Three lower bounds compared for a Hulthén potential with exponential terms

(a) A particle in three dimensions has H = −∇² + V with V = −1/(e^r − 1) − 2e^(−r) + 2e^(−2r) (ħ²/2m = 1). E₀ is its lowest energy. Bound E₀ by a solvable potential, by a factorization and by Temple's inequality.
(b) As in (a), with V = −1/(e^r − 1) − 10e^(−r) + 2e^(−2r).

Bounds are rounded outwards (lower ones down, upper ones up), and energy variances are rounded up. Gaps, percentages and ratios of misses come from the rounded numbers as printed.

(a) The ground state has no node, so work among s states. On u = rψ, with u(0) = 0, H acts as −u″ + Vu. Put z = 1 − e^(−r) ∈ (0, 1), so that z′ = 1 − z and V = −1/z + 1 − 2z + 2z².

The Hulthén potential V₀ = −5/(3z) has levels eₙ = −(5/3 + (n + 1)²)²/(2n + 2)² while (n + 1)² < 5/3, and a continuum from −5/3. Since
  z(V − V₀ − 3/2) = 2/3 − z/2 − 2z² + 2z³ = 2z(z − 3/4)² + (z − 13/16)² + 5/768 ≥ 0
min–max gives E₀ ≥ −16/9 + 3/2 = −5/18.

For real W(r), integrating ‖u′ + Wu‖² by parts gives H = A†A + U, with A = d/dr + W and U = V + W′ − W² (it is enough to treat u that vanish near r = 0). As A†A ≥ 0, E₀ ≥ inf U, and a number lies under U if the difference can be written with no negative term. With W = a/z + b + kz², U = −(a² + a)/z² + (−2ab + a − 1)/z + 1 − b² + (−2ak + 2k − 2)z + (−2bk − 2k + 2)z² − k²z⁴, and inf U is largest near a = −1.00, b = 0.999 and k = 0.375. For W = −1/z + 1 + 3z²/8,
  W′ = 1/z² − 1/z + 3z/4 − 3z²/4 and W² = 1/z² − 2/z + 1 − 3z/4 + 3z²/4 + 9z⁴/64
  U = −z/2 + z²/2 − 9z⁴/64
  U + 9/64 = 9/64 − z/2 + z²/2 − 9z⁴/64 = (1 − z)[(9/64)z(z − 1/2)² + (9/32)(z − 101/144)² + 167/73728] ≥ 0
so E₀ ≥ −9/64 > −0.1407.

Let E₁ be the bottom of the rest of the spectrum in this sector. The Hulthén potential V₀ = −3/z has levels eₙ = −(3 + (n + 1)²)²/(2n + 2)² while (n + 1)² < 3, and a continuum from −3. Since
  z(V − V₀ − 3) = 2 − 2z − 2z² + 2z³ = (1 − z)²(2 + 2z) ≥ 0
min–max gives E₁ ≥ −3 + 3 = 0. If E₁ ≥ ρ, then (H − E₀)(H − ρ) ≥ 0, so a state of mean energy η < ρ and variance σ² gives Temple's bounds η − σ²/(ρ − η) ≤ E₀ ≤ η.

For u = φ = z e^(−r/6), (H + 13/36)u = (1/(3z) − 2z + 2z²)φ. Averaging over the normalized φ², ⟨zⁿ⁺¹⟩/⟨zⁿ⟩ = 3(n + 3)/(3n + 10), so ⟨1/z²⟩ = 14/9, ⟨1/z⟩ = 7/6, ⟨z⟩ = 9/10, ⟨z²⟩ = 54/65, ⟨z³⟩ = 81/104 and ⟨z⁴⟩ = 729/988. Then
  (u, (H + 13/36)u) = ⟨1/(3z) − 2z + 2z²⟩ = 7/18 − 9/5 + 108/65 = 293/1170
  ‖(H + 13/36)u‖² = ⟨1/(9z²) − 4/3 + 4z/3 + 4z² − 8z³ + 4z⁴⟩ = 14/81 − 4/3 + 6/5 + 216/65 − 81/13 + 729/247 = 8326/100035
so η = −13/36 + 293/1170 = −259/2340 and σ² = 8326/100035 − (293/1170)² < 0.0206. Thus E₀ ≥ −259/2340 − 0.0206/(259/2340) > −0.2968.

So −0.1407 ≤ E₀ ≤ −0.1106, a gap of 22% of the binding energy. Numerically (uncertified) E₀ ≈ −0.13731. On the same scale the lower bounds −0.2778, −0.1407 and −0.2968 miss it by 102%, 2.5% and 116%, and the upper by 19%. Here the factorization comes 0.14049/0.00339 ≈ 41 times closer than the solvable potential.

(b) Put z = 1 − e^(−r) ∈ (0, 1), so that z′ = 1 − z and V = −1/z − 7 + 6z + 2z².

The Hulthén potential V₀ = −3/z has levels eₙ = −(3 + (n + 1)²)²/(2n + 2)² while (n + 1)² < 3, and a continuum from −3. Since
  z(V − V₀ − 1/2) = 2 − 15z/2 + 6z² + 2z³ = (z − 1/2)²(8 + 2z) ≥ 0
min–max gives E₀ ≥ −4 + 1/2 = −7/2.

With W = a/z + b + kz, U = −(a² + a)/z² + (−2ab + a − 1)/z − 2ak − b² + k − 7 + (−2bk − k + 6)z + (2 − k²)z², and inf U is largest near a = −1.00, b = 1.05 and k = 1.60. For W = −1/z + 21/20 + 8z/5,
  W′ = 1/z² − 1/z + 8/5 − 8z/5 and W² = 1/z² − 21/(10z) − 839/400 + 84z/25 + 64z²/25
  U = 1/(10z) − 1321/400 + 26z/25 − 14z²/25
  z(U + 1091/400) = 1/10 − 23z/40 + 26z²/25 − 14z³/25 = (z − 5/12)²(43/75 − 14z/25) + 1/2160 ≥ 0
so E₀ ≥ −1091/400 > −2.728.

The Hulthén potential V₀ = −7/z has levels eₙ = −(7 + (n + 1)²)²/(2n + 2)² while (n + 1)² < 7, and a continuum from −7. Since
  z(V − V₀ − 13/2) = 6 − 27z/2 + 6z² + 2z³ = 2z(z − 3/4)² + 9(z − 13/16)² + 15/256 ≥ 0
min–max gives E₁ ≥ −121/16 + 13/2 = −17/16 > −7/6.

For u = φ = z e^(−r/2), (H + 37/4)u = (1/z + 6z + 2z²)φ. Averaging over the normalized φ², ⟨zⁿ⁺¹⟩/⟨zⁿ⟩ = (n + 3)/(n + 4), so ⟨1/z²⟩ = 3, ⟨1/z⟩ = 3/2, ⟨z⟩ = 3/4, ⟨z²⟩ = 3/5, ⟨z³⟩ = 1/2 and ⟨z⁴⟩ = 3/7. Then
  (u, (H + 37/4)u) = ⟨1/z + 6z + 2z²⟩ = 3/2 + 9/2 + 6/5 = 36/5
  ‖(H + 37/4)u‖² = ⟨1/z² + 12 + 4z + 36z² + 24z³ + 4z⁴⟩ = 3 + 12 + 3 + 108/5 + 12 + 12/7 = 1866/35
so η = −37/4 + 36/5 = −41/20 and σ² = 1866/35 − (36/5)² = 258/175. Thus E₀ ≥ −41/20 − (258/175)/(−7/6 + 41/20) = −5519/1484 > −3.720.

So −2.728 ≤ E₀ ≤ −2.050, a gap of 25% of the binding energy. Numerically (uncertified) E₀ ≈ −2.7058. On the same scale the lower bounds −3.500, −2.728 and −3.720 miss it by 29%, 0.82% and 37%, and the upper by 24%. Here the factorization comes 0.7942/0.0222 ≈ 36 times closer than the solvable potential.